Is there a gap in a qubit chain with the moves 010 ↔ 100 and 101 ↔ 110?

Each site of an infinite chain has the states |0⟩, |1⟩, and H = Σhᵢ, where hᵢ acts on 3 consecutive sites as P₁ + P₂ + 2P₃, with orthogonal projectors on
P₁: 2|010⟩ − |100⟩
P₂: |101⟩ − 3|110⟩
P₃: the span of |001⟩, |011⟩, |111⟩
Bound Δ, the infimum of the positive spectrum over all finite defects and domain walls between zero-energy states.

All bounds are rounded outwards (lower ones down, upper ones up). The percentage width comes from the printed bounds, as does the percentage after “at least”, which is rounded down.

The moves conserve the count N(1). Up to period 3, the repeating pattern on which no term acts is 0.

Upper bounds. H maps a finite defect in such patterns only to other shapes and positions of it, and any positive level among these is at least Δ (z is the Bloch phase per step, tried at ±1). A search of hundreds of defects for low levels gave this example:
- …000 1 000… only hops, in steps of 1. On it 5H = 15 − 2z − 2z⁻¹. At z = 1 this is 11/5.

On 4 sites, h₁+h₂ splits the strings on which it acts into connected classes:
0001: 2
0010 0100 1000: [[14,−2,0], [−2,5,−2], [0,−2,1]]/5, characteristic polynomial 25x³ − 100x² + 81x − 2, eigenvalues 0.0255, 1.09, 2.89
0011 (and 2 more with this spectrum): 4
0101 0110 1001: [[9,−3,−4], [−3,29,0], [−4,0,22]]/10, characteristic polynomial 25x³ − 150x² + 268x − 127, eigenvalues 0.748, 2.30, 2.95
1010 1100: [[9,−7], [−7,11]]/10, characteristic polynomial 2x² − 4x + 1, eigenvalues (2 − √2)/2, (2 + √2)/2
1011 1101 1110: [[21,−3,0], [−3,10,−3], [0,−3,29]]/10, characteristic polynomial 100x³ − 600x² + 1091x − 564, eigenvalues 0.882, 2.17, 2.95

On 5 sites, h₁+h₂+h₃ has these lowest classes:
00001: 2
00010 00100 01000 10000: [[14,−2,0,0], [−2,15,−2,0], [0,−2,5,−2], [0,0,−2,1]]/5, characteristic polynomial 25x⁴ − 175x³ + 377x² − 241x + 6, eigenvalues 0.0259, 1.09, 2.53, 3.36
00101 00110 01001 10001: [[29,−3,−4,0], [−3,49,0,0], [−4,0,30,−4], [0,0,−4,22]]/10, characteristic polynomial 125x⁴ − 1625x³ + 7620x² − 15315x + 11151, eigenvalues 2.00, 2.64, 3.41, 4.95
01010 01100 10010 10100 11000: [[17,−7,−4,0,0], [−7,31,0,0,0], [−4,0,30,−4,0], [0,0,−4,11,−7], [0,0,0,−7,11]]/10, characteristic polynomial 1250x⁵ − 12500x⁴ + 45925x³ − 75450x² + 53177x − 11408, eigenvalues 0.367, 1.32, 1.75, 3.09, …
01011 01101 01110 10011: [[29,−3,0,−4], [−3,30,−3,0], [0,−3,49,0], [−4,0,0,42]]/10, characteristic polynomial 100x⁴ − 1500x³ + 8263x² − 19787x + 17376, eigenvalues 2.57, 3.16, 4.32, 4.95
10101 10110 11001 11010 11100: [[10,−3,−7,0,0], [−3,30,0,−3,0], [−7,0,31,0,0], [0,−3,0,18,−7], [0,0,0,−7,31]]/10, eigenvalues 0.750, 1.45, 3.02, 3.33, …

A short certificate, checked exactly, is M = {h₂,h₃} + {h₁,h₃} + ΣᵢΣ_P aᵢ(P) g(P) Pᵢ ≥ 0, where h = Σg(P) P:
projector | g | a₁, a₂, a₃ | g − Σa
P₁ | 1 | 0.01, 1, −1.21 | 1.2
P₂ | 1 | 1.2, −0.9, −0.5 | 1.2
P₃ | 2 | 1.07, −0.28, 0.01 | 1.2
The anticommutators have total weight 1 at each distance up to 2, as in H², and farther terms commute and have products ≥ 0. So the translates of M add up to at most H² − 1.2H, and Δ ≥ 1.2.

Lower bounds. Let εₘ be the least nonzero level of m consecutive terms with open ends. Terms more than 2 apart commute, so their products are ≥ 0, and ‖h‖ ≤ 2. Squaring the block and adding its translates, as Knabe did, then gives Δ ≥ (mεₘ − 2² × 2)/(m − 2), which no length below makes positive. More flexibly, a semidefinite program makes Σᵢⱼhᵢhⱼ/(m − |i − j|) − γΣhᵢ/m + Y⊗1 − 1⊗Y ≥ 0 on the block, where Y acts on the excited states of m − 1 terms, within each class of strings that they connect. Over all translates Y cancels and only distant products are missing, so H² ≥ γH and Δ ≥ γ.
m | largest matrix | εₘ ≥ | in the class of | unknowns in Y | γ | seconds
3 | 5 | 0.0259 | 00010 | 25 | 1.78 | 0.07
4 | 9 | 0.0259 | 000010 | 75 | 2.19999 | 0.09
5 | 14 | 0.0259 | 0000010 | – | not run | 0.02
6 | 28 | 0.0259 | 00000010 | – | not run | 0.02
7 | 48 | 0.0259 | 000000010 | – | not run | 0.04
8 | 90 | 0.0259 | 0000000010 | – | not run | 0.07
9 | 165 | 0.0259 | 00000000010 | – | not run | 0.2

What mattered at m = 4. Each version of that inequality is limited by a worst block state (uncertified), whose products at distance 0, 1, … add up to about the best γ, in units of its energy. With Y = 0 it has 35, 64, 1, ≈0% of its energy on successive terms, whereas Y forces equal shares.
version | % of its energy in the leading parts of h | products by distance | γ
Y = 0 | P₁: 74, P₃: 26 | 1.259, −1.722, 0.125, ≈0 | none
no products beyond distance 2 | P₁: 67, P₃: 33, the rest: <1 | 1.325, −0.123, 0.585 | 1.78
full | P₃: 91, P₁: 9 | 1.909, 0.655, −0.364, ≈0 | 2.19999

So 2.19999 ≤ Δ ≤ 11/5, a width of under 0.001% of the upper bound. The level ε₉ ≤ 0.0260, with 34, 65, 1, ≈0, ≈0, ≈0, ≈0, ≈0, ≈0% of its energy on successive terms, lies at least 98% below Δ: the ends put it inside the bulk gap.